Bounds on ground-state correlations in the spinless t–V model on a chain with hexagons and five sites per cell at n = 1/5

Spinless fermions move on an infinite one-dimensional lattice with sites A, B, C, D and E in each cell. Each cell's bonds, with the far end's cell offset in brackets, are of four types:
  α: A–B, E–B(1)
  β: A–E
  γ: B–D
  δ: C–E, A–C(1)
Coordination numbers are 3 for A, B and E, 2 for C, and 1 for D.

  H = Σ_bonds [−t T_ij + V n_i n_j],

with T_ij = c†_i c_j + h.c. and n_i = c†_i c_i. Here t = 1 and V = 3. There are n = 1/5 fermions per site, or 1 per cell, and e is the ground-state energy per site. What can be proved about ⟨n(C0) n(E0)⟩ and ⟨T(A0,B0)⟩ and about other local means, in any ground state averaged over the translations and point symmetries of H? Sites are named by position, so B1 is site B of cell 1.

Bounds and proved ranges are rounded outwards (lower ends down, upper ends up), and a tiny safety margin can shift even round values. Percentages and ratios come from the printed numbers.

The state's expectation values (moments) have the given density, and obey four more kinds of constraint. Minimizing and maximizing a mean over all symmetric moments that do so is a semidefinite program, whose dual certifies the range.

Positivity: ⟨O†O⟩ ≥ 0 for every O on one bond, and for all linear combinations of the following. Operators are taken from windows: those of radius 0 to 5, counted in bonds, around the site D0 hold 1, 2, 4, 8, 13 and 19 sites. The largest supplies c_i. That of radius 4 supplies n_i; c†_i c_j; c_i c_j; ñ_i c_j. Here a pair i, j is a bond; ñ_i = n_i − ½. Adjoints are included. Positivity is also imposed for all O on the sites A0 B0 D0 E0 C1 and A0 C1 E1 A2 B2. These involve 586 moments and give e ≥ −0.4150.

Energy: a ground state lies below every trial state. Uncorrelated sites, filled at random, have energy 0.144. A Hartree–Fock state with about equal densities on equivalent sites gives e ≤ −0.3815. Matrix-product states of bond dimension 16 and 40 give e ≤ −0.3947 and −0.3949. So the moments' energy is held below −0.3949.

Stationarity: ⟨[H, O]⟩ = 0 for every number-conserving O. A search among O of low degree gave 30 independent equations with no new moments, raising the bound to −0.4142. Examples follow.
O = c†_i c_j − h.c., with i = E1, j = C1, gives after merging equivalent terms
  2⟨n(A1)⟩ − 2⟨n(C1)⟩ − ⟨T(A1,C1)⟩ − ⟨T(C1,B2)⟩ + ⟨T(A0,E1)⟩ + 3⟨n(A1) T(C1,E1)⟩ + 3⟨n(B2) T(C1,E1)⟩ − 3⟨n(A0) T(C1,E1)⟩ = 0.
From the best trial state's unrounded means these terms are about 0.412, −0.207, −0.111, −0.226, 0.096, 0.050, 0.042 and −0.056, which cancel to three decimals. Without stationarity, the moments found at the lowest and highest ⟨n(C0) n(E0)⟩ make it 0.05 and −0.23.
O = c†_i c_j − h.c., with i = B1, j = A1, gives after merging equivalent terms
  −2⟨n(A1)⟩ + 2⟨n(B1)⟩ − ⟨T(A1,D1)⟩ + ⟨T(B1,E1)⟩ + ⟨T(B1,C2)⟩ − ⟨T(E0,A1)⟩ + 3⟨n(D1) T(A1,B1)⟩ − 3⟨n(E1) T(A1,B1)⟩ − 3⟨n(C2) T(A1,B1)⟩ + 3⟨n(E0) T(A1,B1)⟩ = 0.
From the best trial state's unrounded means these terms are about −0.41198, 0.71774, −0.26764, 0.13918, 0.22610, −0.27119, 0.00528, −0.15171, −0.03963 and 0.05388, with sum 0.00003. Without stationarity, the moments found at the lowest and highest ⟨n(C0) n(E0)⟩ make it 0.03 and −0.11.
O = c†_i c_j − h.c., with i = D0, j = B0, gives after merging equivalent terms
  −2⟨n(B0)⟩ + 2⟨n(D0)⟩ + 2⟨T(A0,D0)⟩ − 6⟨n(A0) T(B0,D0)⟩ = 0.
From the best trial state's unrounded means these terms are about −0.72, 0.25, 0.54 and −0.07, which cancel to two decimals. Without stationarity, the moments found at the lowest and highest ⟨n(C0) n(E0)⟩ make it −0.01 and 0.04.

Stability: the state is a ground state of H − μN for some chemical potential μ, so ⟨O†[H − μN, O]⟩ ≥ 0. This is imposed for linear combinations of one-site operators from the window of radius 4. Since μ is unknown, they have to conserve N. For Hermitian O it is the sum rule ⟨[O, [H, O]]⟩ ≥ 0:
  O = n(C0) gives 2⟨T(C0,E0)⟩ ≥ 0.

The table has the proved ranges as constraints are added, and then as some are weakened again.
constraints | ⟨n(C0) n(E0)⟩ | ⟨T(A0,B0)⟩ | seconds
single bonds and energy | 0.0000 to 0.0657 | −0.013 to 0.707 | <0.1
positivity and energy | 0.0000 to 0.0182 | 0.249 to 0.580 | 1
+ stationarity | 0.0000 to 0.0142 | 0.296 to 0.524 | 1
+ stability | 0.0000 to 0.0142 | 0.296 to 0.524 | 1
all four, with the mean-field ceiling −0.3815 | 0.0000 to 0.0216 | 0.240 to 0.538 | 2
no energy ceiling | 0.0000 to 0.3078 | −0.001 to 0.553 | 1
no energy ceiling and no stability | 0.0000 to 0.3182 | −0.555 to 0.553 | 2
For ⟨n(C0) n(E0)⟩, stationarity narrows the range by 22%. With no ceiling it is 22 times as wide. For ⟨T(A0,B0)⟩, stationarity narrows the range by 31%. With no ceiling it is 2.4 times as wide, and there stability cuts 50% of the range.

With all constraints, the proved ranges are these, beside uncertified values.
mean | bonds apart | proved range | best trial state | mean field
⟨n(C0)⟩ | 0 | 0.053 to 0.274 | 0.104 | 0.082
⟨n(D0)⟩ | 0 | 0.034 to 0.170 | 0.126 | 0.152
⟨n(A0)⟩ | 0 | 0.177 to 0.309 | 0.206 | 0.178
⟨n(B0)⟩ | 0 | 0.164 to 0.412 | 0.359 | 0.410
⟨T(A0,B0)⟩ | 1 | 0.296 to 0.524 | 0.476 | 0.505
⟨T(A0,E0)⟩ | 1 | 0.102 to 0.533 | 0.240 | 0.190
⟨T(B0,D0)⟩ | 1 | 0.149 to 0.489 | 0.417 | 0.496
⟨T(C0,E0)⟩ | 1 | 0.148 to 0.449 | 0.223 | 0.187
⟨T(A0,C0)⟩ | 2 | 0.004 to 0.239 | 0.111 | 0.090
⟨T(E0,A1)⟩ | 2 | −0.002 to 0.342 | 0.271 | 0.292
⟨T(A0,E1)⟩ | 2 | −0.087 to 0.330 | 0.096 | 0.081
⟨n(C0) n(E0)⟩ | 1 | 0.0000 to 0.0142 | 0.0027 | 0.0058
⟨n(A0) n(B0)⟩ | 1 | 0.000 to 0.018 | 0.006 | 0.009
⟨n(B0) n(D0)⟩ | 1 | 0.000 to 0.019 | 0.0003 | 0.001
⟨n(A0) n(E0)⟩ | 1 | 0.000 to 0.028 | 0.010 | 0.023
⟨n(B0) n(E0)⟩ | 2 | 0.005 to 0.121 | 0.073 | 0.069

The ranges prove, for instance, ⟨n(A0)⟩ > ⟨n(D0)⟩. They exclude the mean-field value of ⟨T(B0,D0)⟩. The energy itself is known to 3.6% of the 0.5389 gained over the uncorrelated sites: −0.4142 ≤ e ≤ −0.3949.